Diffusion coefficient of an exclusion process with neighbour-dependent hopping

Each site of an infinite chain is empty (0) or holds a particle (1). Strings of adjacent sites change at these rates:
0100 ⇌ 0010: 10 both ways
0101 ⇌ 0011: 1 both ways
1100 ⇌ 1010: 10 both ways
1101 ⇌ 1011: 4 both ways
In equilibrium the sites are independent, and 0, 1 have probabilities 1/2, 1/2. Particles are conserved, so there is no gap: if nothing else is conserved, hydrodynamics predicts that a wave of small wave number k relaxes at the rate Dk². Bound the Green–Kubo coefficient D.

Bounds are rounded outwards (lower ones down, upper ones up). Percentages come from the printed bounds, and the one after “at least” is rounded down.

The density is 1/2, and the particle number's variance per site is χ = 1/4. By the Varadhan–Spohn formula, Dχ is the infimum of ΣPc(d + δG)². The sum is over the forward moves, of probability P, rate c and particle displacement d, and δG is the change in any weighted count G of local patterns. G = 0 gives Dχ ≤ (1/16)(10) + (1/16) + (1/16)(10) + (1/16)(4) = 25/16, so D ≤ 25/4.

Upper bounds. Let N count a pattern, with * for any site. Scaling one count optimally removes b²/A, where b = ΣPc·d·δG and A = ΣPc·δG². For G = N(11), the flux Pc splits by (d, δG) as (1, −1): 5/8, (1, 0): 7/8, (1, 1): 1/16. The best distinct gains from a pattern of up to 4 sites that contains no 0, alone or less its mirror image:
G | b | A | D ≤
N(11) | −9/16 | 11/16 | 4.410
N(1*1) | 9/16 | 47/32 | 5.389
N(111) | −9/32 | 15/32 | 5.575
N(11*1) | −3/64 | 15/32 | 6.232
N(1111) | −9/64 | 17/64 | 5.953
N(1*11) − N(11*1) | 3/32 | 125/128 | 6.214
Together, N(11) and N(1*11) − N(11*1) have A = [[88,36], [36,125]]/128 and b = (−9/16, 3/32). The weights −A⁻¹b = (0.972, −0.376) remove b·A⁻¹b, and give D ≤ 3.923.

Lower bounds. Take other reversible rates a, of either sign, on the same moves, such that forward minus backward rates in a window equal h(window less its last site) − h(window less its first). Then ΣPa·δG = 0 for every G, and Cauchy–Schwarz gives Dχ ≥ (ΣPad)²/Σ(Pa²/c).
With each rule padded to 4 sites, take a = 3 for 0100→0010, 2 for 0101→0011, 2 for 1100→1010, 1 for 1101→1011. Then h = 3[*1*] − [*11] + [1*1] − [11*], where brackets test a pattern. So Dχ ≥ (1/2)²/(111/320), and D ≥ 320/111.
With each rule padded to 6 sites, take a = 20 for 001000→000100, 16 for 001001→000101, 16 for 101000→100100, 12 for 101001→100101, 8 for 001010→000110, 11 for 001011→000111, 4 for 101010→100110, 7 for 101011→100111, 8 for 011000→010100, 4 for 011001→010101, 11 for 111000→110100, 7 for 111001→110101, 3 for 011010→010110, 6 for 011011→010111, 6 for 111010→110110, 9 for 111011→110111. Then h = 20[**1**] − 4[**1*1] − 12[**11*] + 7[**111] + 4[*1**1] + 8[*1*1*] − 7[*1*11] − 12[*11**] + 7[*111*] + 4[1**1*] − 4[1*1**] − 7[11*1*] + 7[111**]. So Dχ ≥ (37/16)²/(4211/640), and D ≥ 3.251.

Optimizing over all patterns, or all such rates, within a window:
sites | independent choices of a | D ≥ | D ≤ | seconds
2 | – | – | 4.410 | <0.01
3 | – | – | 4.410 | <0.01
4 | 2 | 2.886 | 3.874 | <0.01
5 | – | – | 3.799 | 0.01
6 | 4 | 3.252 | 3.714 | 0.04
7 | – | – | 3.691 | 0.2
8 | 10 | 3.502 | 3.675 | 0.8
10 | 32 | 3.575 | – | 1

So 3.575 ≤ D ≤ 3.675, a width of 2.7% of the upper bound. The uncorrelated estimate G = 0 is too high by at least 70%. With the same rates at other densities (a on 8 sites, G on 7):
density | bound from G = 0 | D ≥ | D ≤
1/10 | 9.130 | 8.356 | 8.375
1/4 | 7.938 | 6.022 | 6.138
3/4 | 4.938 | 3.166 | 3.211
9/10 | 4.330 | 3.594 | 3.599